Frustrating spins 1/2 on an 8-site fragment of the face-centred cubic lattice

All 8 sites have spin s = 1/2. H = Σ J Sᵢ·Sⱼ over 14 bonds:
J = 1 on 1–3, 1–4, 1–5, 2–6, 3–7, 4–6, 4–7, 5–6, 7–8
J = x on 1–6, 1–7, 2–4, 4–8, 6–7
As x rises from 0, bound the first point x* at which the ground state's total spin changes.

Bounds are rounded outwards (lower ones down, upper ones up), and the intercepts and slopes of the states' lines are rounded up. Percentages come from the printed bounds.

Write H = A + xB. For x ≤ 0, Lieb–Mattis applies to the sublattices {1,6,7} and {2,3,4,5,8}, of spins 3×1/2 = 3/2 and 5×1/2 = 5/2, so S = 1. Let E be the lowest energy with S = 1, and F that of the other 4 sectors. Certified diagonalization (<0.1 s) gives, at x = 0:
S | multiplets | energy ≥ | slope ⟨B⟩ ≤
0 | 14 | −3.333 | 0.442
1 | 28 | −3.612 | 0.947
2 | 20 | −2.305 | 1.032
3 | 7 | −0.396 | 1.033
4 | 1 | 2.249 | 1.251

Split B into solvable pieces, with S(…) summing spins:
  0.5 S(1,6,7)² ≥ 0.5×(1/2)×(3/2) = 0.375
  S₄·S(2,8) ≥ −(1/2)×(1 + 1) = −1
Subtract the squares' s(s+1) terms, 1.5×0.75 = 1.125. So B ≥ 0.375 − 1 − 1.125 = −1.75. By Weyl, F ≥ −3.333 − 1.75x while E's state at x = 0 gives E ≤ −3.611 + 0.947x, so x* ≥ 0.278/2.697 ≥ 0.103.

E and F are concave, so they lie above their chords and below their states' lines ⟨A⟩ + x⟨B⟩. The spin holds while one of E's lines is under F's chords, and has changed once one of F's lines is under E's chords. A coarse scan first finds the spin changed at x = 1, so start there.
x = 1: E ≥ −3.163 with line −1.677 − 1.484x, and F ≥ −3.501 (S = 0) with line −2.406 − 1.093x.
  −3.611 + 0.947x minus F's chord is −0.278 at 0 and 0.837 at 1, so x* ≥ 1×0.278/1.115 ≥ 0.24.
  −2.406 − 1.093x minus E's chord is 1.206 at 0 and −0.336 at 1, so x* ≤ 1×1.206/1.542 ≤ 0.79.
x = 0.5: E ≥ −3.214 with line −3.502 + 0.579x, and F ≥ −3.212 (S = 0) with line −3.182 − 0.057x.
  [0, 0.5] is safe: at worst, at 0.5, −3.2125 < −3.2120.
  −3.502 + 0.579x minus F's chord is −0.0005 at 0.5 and 0.578 at 1, so x* ≥ 0.5 + 0.5×0.0005/0.5785 ≥ 0.500.
  −3.182 − 0.057x minus E's chord is 0.0035 at 0.5 and −0.076 at 1, so x* ≤ 0.5 + 0.5×0.0035/0.0795 ≤ 0.523.
x = 0.53: E ≥ −3.1964 with line −3.482 + 0.539x, and F ≥ −3.2142 (S = 0) with line −3.1554 − 0.1107x.
  −3.482 + 0.539x minus F's chord is −0.0005 at 0.5 and 0.01787 at 0.53, so x* ≥ 0.5 + 0.03×0.0005/0.01837 ≥ 0.5008.
  −3.1554 − 0.1107x minus E's chord is 0.00325 at 0.5 and −0.017671 at 0.53, so x* ≤ 0.5 + 0.03×0.00325/0.020921 ≤ 0.5047.
x = 0.503: E ≥ −3.2115 with line −3.5003 + 0.5744x, and F ≥ −3.2118 (S = 0) with line −3.18 − 0.063x.
  −3.5003 + 0.5744x minus F's chord is −0.0011 at 0.5 and 0.0004232 at 0.503, so x* ≥ 0.5 + 0.003×0.0011/0.0015232 ≥ 0.5021.
  −3.18 − 0.063x minus E's chord is 0.0025 at 0.5 and −0.000189 at 0.503, so x* ≤ 0.5 + 0.003×0.0025/0.002689 ≤ 0.5028.

So 0.5021 ≤ x* ≤ 0.5028. The width is 0.14% of the lower end, and Weyl's bound reached 21% of that end. To first order in x, S = 0 would cross at (−3.333 + 3.612)/(0.947 − 0.442) ≈ 0.552. Classical spins start to cant near 0.333. Further diagonalization finds a ground state with S = 0 at x = 0.504, 1, 1.5, 2, 3, 5 and 10.